Diffusion coefficient of a generalized exclusion process with up to 3 particles a site

Each site of an infinite chain holds 0 to 3 particles. Strings of adjacent sites change at these rates:
10 ⇌ 01: 3 both ways
11 ⇌ 02: 2 both ways
12 ⇌ 03: 1/2 forward, 1 back
20 ⇌ 11: 2 both ways
21 ⇌ 12: 1 both ways
22 ⇌ 13: 1/2 forward, 1 back
30 ⇌ 21: 1 forward, 1/2 back
31 ⇌ 22: 1 forward, 1/2 back
32 ⇌ 23: 1 both ways
In equilibrium the sites are independent, and 0, 1, 2, 3 have probabilities 2/7, 2/7, 2/7, 1/7. Particles are conserved, so there is no gap: if nothing else is conserved, hydrodynamics predicts that a wave of small wave number k relaxes at the rate Dk². Bound the Green–Kubo coefficient D.

Bounds are rounded outwards (lower ones down, upper ones up). Percentages come from the printed bounds, and the one after “at least” is rounded down.

The density is 9/7, and the particle number's variance per site is χ = 52/49. By the Varadhan–Spohn formula, Dχ is the infimum of ΣPc(d + δG)². The sum is over the forward moves, of probability P, rate c and particle displacement d, and δG is the change in any weighted count G of local patterns. G = 0 gives Dχ ≤ (4/49)(3) + (4/49)(2) + (4/49)(1/2) + (4/49)(2) + (4/49) + (4/49)(1/2) + (2/49) + (2/49) + (2/49) = 6/7, so D ≤ 21/26.

Upper bounds. Let N count a pattern, with * for any site. Scaling one count optimally removes b²/A, where b = ΣPc·d·δG and A = ΣPc·δG². For G = N(23) − N(32), the flux Pc splits by (d, δG) as (1, −1): 156/2401, (1, 0): 1642/2401, (1, 1): 32/343, (1, 2): 36/2401. The distinct gains from a pattern of up to 2 sites that contains no 0, alone or less its mirror image:
G | b | A | D ≤
N(12) | 2/49 | 822/2401 | 0.8032
N(13) | 10/343 | 62/343 | 0.8033
N(23) | 10/343 | 34/343 | 0.7997
N(12) − N(21) | 4/49 | 1380/2401 | 0.7968
N(13) − N(31) | 20/343 | 716/2401 | 0.7970
N(23) − N(32) | 20/343 | 524/2401 | 0.7931
Together, N(23) − N(32), N(13) − N(31) and N(12) − N(21) have A = [[524,−340,316], [−340,716,−324], [316,−324,1380]]/2401 and b = (20/343, 20/343, 4/49). The weights −A⁻¹b = (−0.505, −0.501, −0.144) remove b·A⁻¹b, and give D ≤ 0.7414.

Lower bounds. Take other reversible rates a, of either sign, on the same moves, such that forward minus backward rates in a window equal h(window less its last site) − h(window less its first). Then ΣPa·δG = 0 for every G, and Cauchy–Schwarz gives Dχ ≥ (ΣPad)²/Σ(Pa²/c).
With each rule padded to 2 sites, take a = 14 for 10→01, 15 for 11→02, 9 for 12→03, 15 for 20→11, 10 for 21→12, 2 for 22→13, 18 for 30→21, 4 for 31→22, 3 for 32→23. Then h = 14[1] + 15[2] + 18[3], where brackets test a pattern. So Dχ ≥ (310/49)²/(8818/147), and D ≥ 0.6287.

Optimizing over all patterns, or all such rates, within a window:
sites | independent choices of a | D ≥ | D ≤ | seconds
2 | 3 | 0.6287 | 0.7414 | 0.01
3 | 3 | 0.6287 | 0.7352 | 0.06
4 | 24 | 0.7246 | 0.7343 | 1
5 | 78 | 0.7269 | – | 2

So 0.7269 ≤ D ≤ 0.7343, a width of 1.0% of the upper bound. The uncorrelated estimate G = 0 is too high by at least 9.9%. With the same rates at other densities (a on 4 sites, G on 3):
density | bound from G = 0 | D ≥ | D ≤
201/1639 | 2.291 | 2.282 | 2.285
33/79 | 1.521 | 1.477 | 1.486
123/53 | 0.6402 | 0.6024 | 0.6055
2529/911 | 0.8065 | 0.8011 | 0.8016